Torsional levels of 4-fluorostyrene

Let φ be the C–C–C–C dihedral angle of 4-fluorostyrene (SMILES C=Cc1ccc(F)cc1). In cm⁻¹, on 2π-periodic functions,

H = −(d/dφ)F(d/dφ) + V, F = 1.4 + 0.07 cos 2φ,
V = 446 − 592 cos 2φ + 135 cos 4φ + 15 cos 6φ.

V was fitted to MP2/def2-TZVP energies along a relaxed scan (rms error 0.9 cm⁻¹), and F to the inverse reduced moment of inertia; the rounded numbers define H. Let E₀ < E₁ < … be the levels whose states are even in φ and have period π. Bound the ground level E₀ and the spacings above it, and find what they prove about the shape of 4-fluorostyrene. All claims are about this model, not about experiment.

Bounds, including derived ones, the tabulated min U and any figure marked "at least" or "at most", are rounded outwards (lower ones down, upper ones up). Percentages come from the printed numbers.

Between 0° and 90°, V peaks at 0° (4.0) and 90° (1158.0). The well at 13° has V = 0.12 and V″ = 620.67, so its harmonic quantum is √(2·1.4634·620.67) = 42.62 and its harmonic ground level 21.43.

For any S(φ), Barta's inequality with exp S gives E₀ ≥ min U, where U = V − (FS′)′ − FS′². A cosine series S makes U a polynomial in cos 2φ, whose minimum is checked by Sturm's theorem.

S = 1.6 cos 2φ gives U ≈ 438.83 − 583.22 cos 2φ + 142.62 cos 4φ + 15.18 cos 6φ, with the minimum 5.06 at 15°.

S = 7.54 cos 2φ − 1.48 cos 4φ gives a U with the minima 12.784 at 12° and 12.817 at 38°.

S = 5.982 cos 2φ − 0.7576 cos 4φ − 0.1522 cos 6φ gives a U with the minima 13.195 at 9° and 13.202 at 25°.

cosines in S | best min U found | distance to the upper bound 13.322384, relative to the zero-point energy 13.2 | time
1 | 5.0 | 63% | 70 ms
2 | 12.78 | 4.1% | 100 ms
3 | 13.19 | 1.0% | 200 ms
4 | 13.288 | 0.26% | 300 ms
6 | 13.3201 | 0.017% | 500 ms
8 | 13.32222 | 0.0012% | 600 ms

Excited levels need another argument. Keep cos mφ for even m ≤ M. Within the omitted waves H ≥ 1.33m², and only the first 3 of them couple back, so a finite matrix bounds every level from below. That floor passes E₁ only from m ≈ √(91.26/1.33) = 8.3. The upper ends are Ritz values, and the results after this table use M = 30. Rows that would repeat the one above are left out.

M | E₀ | E₁ | time
6 | [−90, 14] | [13, 173] | 5 ms
12 | [13.250, 13.336] | [81.6, 91.5] | 5 ms
18 | [13.322338, 13.322422] | [91.25945, 91.26001] | 7 ms
24 | [13.322383, 13.322384] | [91.259764, 91.259765] | 10 ms

In this table Barta's bound with 4 cosines is passed at M = 18. The lowest harmonic level, 21.43, is too high by at least 8.1.

With E₁ in [91.259764, 91.259765], the spacing E₁ − E₀ is 77.937 to 77.938. The same truncation works in the other sectors, where the bounds are subtracted before rounding. Among sin mφ with even m, the lowest level is 31.256 to 31.257 above E₀. Among cos mφ with odd m, the lowest level is at most 4×10⁻¹⁰ above E₀. Among sin mφ with odd m, the lowest level is 31.256 to 31.257 above E₀. E₀ provably lies above the hump at 0°.

Gaps and ratios use the printed bounds unless stated. Intermediate decimals and uncertified values are each rounded from full precision, but the harmonic levels use the printed ones.